Bazley against Temple for masses 1.2, 1 and 200 and charges −3/2, −1 and 10

In the 3D continuum (ħ = 1), three particles with masses 1.2, 1 and 200 and charges −3/2, −1 and 10 have
H = 5p₁²/12 + p₂²/2 + p₃²/400 + 3/(2r₁₂) − 15/r₁₃ − 10/r₂₃.
E is the bottom of the spectrum at zero total momentum.

Final and intermediate bounds are rounded outwards (lower ones down, upper ones up), with the masses around a fixed centre rounded up. Gaps come from the printed bounds.

1. Bazley's projection. Since p₃² = (p₁ + p₂)² = p₁²/2 − p₂² + 2((1/2)p₁ + p₂)², the kinetic energy is at least that of masses 1.20 and 1.01 around a fixed centre. Without 3/(2r₁₂) the ground state is exp(−18r₁₃ − 10.1r₂₃), at −135 − 101/2 = −371/2, and the next level is 303/8 higher. That alone gives E ≥ −185.5. The bare ground state has ⟨r₁₂⟩ = 3/36 + 3/20.2 − (3·18² + 7·18·10.1 + 3·10.1²)/(2·28.1³) ≤ 0.1744, so by Cauchy–Schwarz 3/(2r₁₂) is at least (3/2)/0.1744 times its projector. That lifts this one state and leaves the next level where it is.
E ≥ −371/2 + min((3/2)/0.1744, 303/8) = −19282/109 ≥ −176.90. It also shows that H's second level is at least −147.63.

2. Unscreened exponents. For ψ = exp(−17.9r₁₃ − 9.95r₂₃),
Hψ/ψ = −17669179/96000 + 37/(6000r₁₃) − 0.00025/r₂₃ + 3/(2r₁₂) − 0.890525·cos θ, with θ the angle at 3.
1/r₁₃ has mean and standard deviation 17.9, and 1/r₂₃ has 9.95; cos θ has mean 0 and variance 1/3. These are independent. Particle 2's cloud has the potential 1/r − (9.95 + 1/r)e^(−19.9r), and ⟨1/r₁₂²⟩ = ∫k dk/((1 + k²/1281.64)(1 + k²/396.01))².
⟨1/r₁₂⟩ = 17.9·9.95·(17.9² + 3·17.9·9.95 + 9.95²)/27.85³ ≈ 7.863662
⟨1/r₁₂²⟩ = 2·178.105²·419.4125/221.4075² − 8·178.105⁴·ln(17.9/9.95)/221.4075³ ≈ 107.2626, so Var(1/r₁₂) ≈ 45.425
⟨1/(r₁₂r₁₃)⟩ = 17.9²·9.95·37.8/27.85² ≈ 155.3712, so their covariance is about 14.612
⟨1/(r₁₂r₂₃)⟩ = 9.95²·17.9·45.75/27.85² ≈ 104.5297, so their covariance is about 26.286
⟨cos θ/r₁₂⟩ = 178.105²/27.85³ ≈ 1.4685
H's mean is −17669179/96000 + (37/6000)·17.9 − 0.00025·9.95 + (3/2)·7.863662, between −172.16 and −172.15, so E ≤ −172.15. Its variance, about ((37/6000)·17.9)² + (0.00025·9.95)² + 0.890525²/3 + (9/4)·45.425 + 0.0185·14.612 − 0.00075·26.286 − 2.671575·1.4685, is at most 98.82.
Temple's inequality, mean − variance/(second level − mean), gives E ≥ −172.16 − 98.82/(172.15 − 147.63) ≥ −176.20.

3. Screened exponents. For ψ = exp(−17.7r₁₃ − 9r₂₃),
Hψ/ψ = −172.023225 − 0.1615/r₁₃ − 0.955/r₂₃ + 3/(2r₁₂) − 0.7965·cos θ.
1/r₁₃ has mean and standard deviation 17.7, and 1/r₂₃ has 9.
⟨1/r₁₂⟩ = 17.7·9·(17.7² + 3·17.7·9 + 9²)/26.7³ ≈ 7.29950
⟨1/r₁₂²⟩ = 2·159.3²·394.29/232.29² − 8·159.3⁴·ln(17.7/9)/232.29³ ≈ 92.8770, so Var(1/r₁₂) ≈ 39.594
⟨1/(r₁₂r₁₃)⟩ = 17.7²·9·35.7/26.7² ≈ 141.200, so their covariance is about 11.999
⟨1/(r₁₂r₂₃)⟩ = 9²·17.7·44.4/26.7² ≈ 89.2933, so their covariance is about 23.598
⟨cos θ/r₁₂⟩ = 159.3²/26.7³ ≈ 1.3332
H's mean is −172.023225 − 0.1615·17.7 − 0.955·9 + (3/2)·7.29950, between −172.53 and −172.52, so E ≤ −172.52. Its variance, about (0.1615·17.7)² + (0.955·9)² + 0.7965²/3 + (9/4)·39.594 − 0.4845·11.999 − 2.865·23.598 − 2.3895·1.3332, is at most 94.74.
Temple's inequality gives E ≥ −172.53 − 94.74/(172.52 − 147.63) ≥ −176.34.

4. Retuned exponents, aimed at Temple's bound. For ψ = exp(−17.8r₁₃ − 9.5r₂₃),
Hψ/ψ = −21379127/120000 − 233/(3000r₁₃) − 0.4525/r₂₃ + 3/(2r₁₂) − 0.8455·cos θ.
1/r₁₃ has mean and standard deviation 17.8, and 1/r₂₃ has 9.5.
⟨1/r₁₂⟩ = 17.8·9.5·(17.8² + 3·17.8·9.5 + 9.5²)/27.3³ ≈ 7.59954
⟨1/r₁₂²⟩ = 2·169.1²·407.09/226.59² − 8·169.1⁴·ln(17.8/9.5)/226.59³ ≈ 100.396, so Var(1/r₁₂) ≈ 42.643
⟨1/(r₁₂r₁₃)⟩ = 17.8²·9.5·36.8/27.3² ≈ 148.623, so their covariance is about 13.351
⟨1/(r₁₂r₂₃)⟩ = 9.5²·17.8·45.1/27.3² ≈ 97.2117, so their covariance is about 25.016
⟨cos θ/r₁₂⟩ = 169.1²/27.3³ ≈ 1.4054
H's mean is −21379127/120000 − (233/3000)·17.8 − 0.4525·9.5 + (3/2)·7.59954, between −172.45 and −172.44, so E ≤ −172.44. Its variance, about ((233/3000)·17.8)² + (0.4525·9.5)² + 0.8455²/3 + (9/4)·42.643 − 0.233·13.351 − 1.3575·25.016 − 2.5365·1.4054, is at most 75.95.
Temple's inequality gives E ≥ −172.45 − 75.95/(172.44 − 147.63) ≥ −175.52.

Result: −175.52 ≤ E ≤ −172.52. Relative to the trial state's total binding, 172.52, the gaps are 7.5% (no repulsion), 2.5% (Bazley), 2.1% (Temple, unscreened exponents), 2.2% (Temple, screened exponents) and 1.7% (Temple, retuned exponents). A large basis gives −172.63 (uncertified), 2.89 above the lower bound and 0.11 below the upper. By Eckart's inequality, the ground state's weight in exp(−17.7r₁₃ − 9r₂₃) is at least (172.52 − 147.63)/(175.52 − 147.63) ≥ 0.89.

Second case. Three particles with masses 1.2, 1 and 200 and charges −1, −1 and 20 have
H = 5p₁²/12 + p₂²/2 + p₃²/400 + 1/r₁₂ − 20/r₁₃ − 20/r₂₃.

1. Bazley's projection. Since p₃² = (p₁ + p₂)² = p₁²/5 − p₂²/4 + (5/4)(0.8p₁ + p₂)², the kinetic energy is at least that of masses 1.20 and 1.01 around a fixed centre. Without 1/r₁₂ the ground state is exp(−24r₁₃ − 20.2r₂₃), at −240 − 202 = −442, and the next level is 303/2 higher. That alone gives E ≥ −442. The bare ground state has ⟨r₁₂⟩ = 3/48 + 3/40.4 − (3·24² + 7·24·20.2 + 3·20.2²)/(2·44.2³) ≤ 0.1001, so by Cauchy–Schwarz 1/r₁₂ is at least 1/0.1001 times its projector.
E ≥ −442 + min(1/0.1001, 303/2) ≥ −432.01. It also shows that H's second level is at least −290.5.

2. Unscreened exponents. For ψ = exp(−23.9r₁₃ − 19.9r₂₃),
Hψ/ψ = −26305633/60000 + 217/(6000r₁₃) − 0.0005/r₂₃ + 1/r₁₂ − 2.37805·cos θ, with θ the angle at 3.
1/r₁₃ has mean and standard deviation 23.9, and 1/r₂₃ has 19.9; cos θ has mean 0 and variance 1/3. These are independent. Particle 2's cloud has the potential 1/r − (19.9 + 1/r)e^(−39.8r), and ⟨1/r₁₂²⟩ = ∫k dk/((1 + k²/2284.84)(1 + k²/1584.04))².
⟨1/r₁₂⟩ = 23.9·19.9·(23.9² + 3·23.9·19.9 + 19.9²)/43.8³ ≈ 13.5507
⟨1/r₁₂²⟩ = 2·475.61²·967.22/175.2² − 8·475.61⁴·ln(23.9/19.9)/175.2³ ≈ 313.904, so Var(1/r₁₂) ≈ 130.28
⟨1/(r₁₂r₁₃)⟩ = 23.9²·19.9·63.7/43.8² ≈ 377.433, so their covariance is about 53.571
⟨1/(r₁₂r₂₃)⟩ = 19.9²·23.9·67.7/43.8² ≈ 333.998, so their covariance is about 64.339
⟨cos θ/r₁₂⟩ = 475.61²/43.8³ ≈ 2.6920
H's mean is −26305633/60000 + (217/6000)·23.9 − 0.0005·19.9 + 13.5507, between −424.03 and −424.02, so E ≤ −424.02. Its variance, about ((217/6000)·23.9)² + (0.0005·19.9)² + 2.37805²/3 + 130.28 + (217/3000)·53.571 − 0.001·64.339 − 4.7561·2.6920, is at most 124.0.
Temple's inequality, mean − variance/(second level − mean), gives E ≥ −424.03 − 124.0/(424.02 − 290.5) ≥ −424.96.

3. Screened exponents. For ψ = exp(−23.6r₁₃ − 19.5r₂₃),
Hψ/ψ = −50944163/120000 − 323/(1500r₁₃) − 0.4025/r₂₃ + 1/r₁₂ − 2.301·cos θ.
1/r₁₃ has mean and standard deviation 23.6, and 1/r₂₃ has 19.5.
⟨1/r₁₂⟩ = 23.6·19.5·(23.6² + 3·23.6·19.5 + 19.5²)/43.1³ ≈ 13.3227
⟨1/r₁₂²⟩ = 2·460.2²·937.21/176.71² − 8·460.2⁴·ln(23.6/19.5)/176.71³ ≈ 303.473, so Var(1/r₁₂) ≈ 125.98
⟨1/(r₁₂r₁₃)⟩ = 23.6²·19.5·62.6/43.1² ≈ 365.998, so their covariance is about 51.582
⟨1/(r₁₂r₂₃)⟩ = 19.5²·23.6·66.7/43.1² ≈ 322.220, so their covariance is about 62.427
⟨cos θ/r₁₂⟩ = 460.2²/43.1³ ≈ 2.6452
H's mean is −50944163/120000 − (323/1500)·23.6 − 0.4025·19.5 + 13.3227, between −424.15 and −424.14, so E ≤ −424.14. Its variance, about ((323/1500)·23.6)² + (0.4025·19.5)² + 2.301²/3 + 125.98 − (323/750)·51.582 − 0.805·62.427 − 4.602·2.6452, is at most 130.6.
Temple's inequality gives E ≥ −424.15 − 130.6/(424.14 − 290.5) ≥ −425.13.

4. Retuned exponents, aimed at Temple's bound. For ψ = exp(−23.8r₁₃ − 19.8r₂₃),
Hψ/ψ = −6516493/15000 − 143/(3000r₁₃) − 0.101/r₂₃ + 1/r₁₂ − 2.3562·cos θ.
1/r₁₃ has mean and standard deviation 23.8, and 1/r₂₃ has 19.8.
⟨1/r₁₂⟩ = 23.8·19.8·(23.8² + 3·23.8·19.8 + 19.8²)/43.6³ ≈ 13.487578
⟨1/r₁₂²⟩ = 2·471.24²·958.48/174.4² − 8·471.24⁴·ln(23.8/19.8)/174.4³ ≈ 310.99075, so Var(1/r₁₂) ≈ 129.08
⟨1/(r₁₂r₁₃)⟩ = 23.8²·19.8·63.4/43.6² ≈ 374.05493, so their covariance is about 53.051
⟨1/(r₁₂r₂₃)⟩ = 19.8²·23.8·67.4/43.6² ≈ 330.82190, so their covariance is about 63.768
⟨cos θ/r₁₂⟩ = 471.24²/43.6³ ≈ 2.6793
H's mean is −6516493/15000 − (143/3000)·23.8 − 0.101·19.8 + 13.487578, between −424.08 and −424.07, so E ≤ −424.07. Its variance, about ((143/3000)·23.8)² + (0.101·19.8)² + 2.3562²/3 + 129.08 − (143/1500)·53.051 − 0.202·63.768 − 4.7124·2.6793, is at most 105.7.
Temple's inequality gives E ≥ −424.08 − 105.7/(424.07 − 290.5) ≥ −424.88.

Result: −424.88 ≤ E ≤ −424.14. Relative to the trial state's total binding, 424.14, the gaps are 4.2% (no repulsion), 1.9% (Bazley), 0.19% (Temple, unscreened exponents), 0.23% (Temple, screened exponents) and 0.17% (Temple, retuned exponents). A large basis gives −424.19 (uncertified). By Eckart's inequality, the ground state's weight in exp(−23.6r₁₃ − 19.5r₂₃) is at least (424.14 − 290.5)/(424.88 − 290.5) ≥ 0.9944.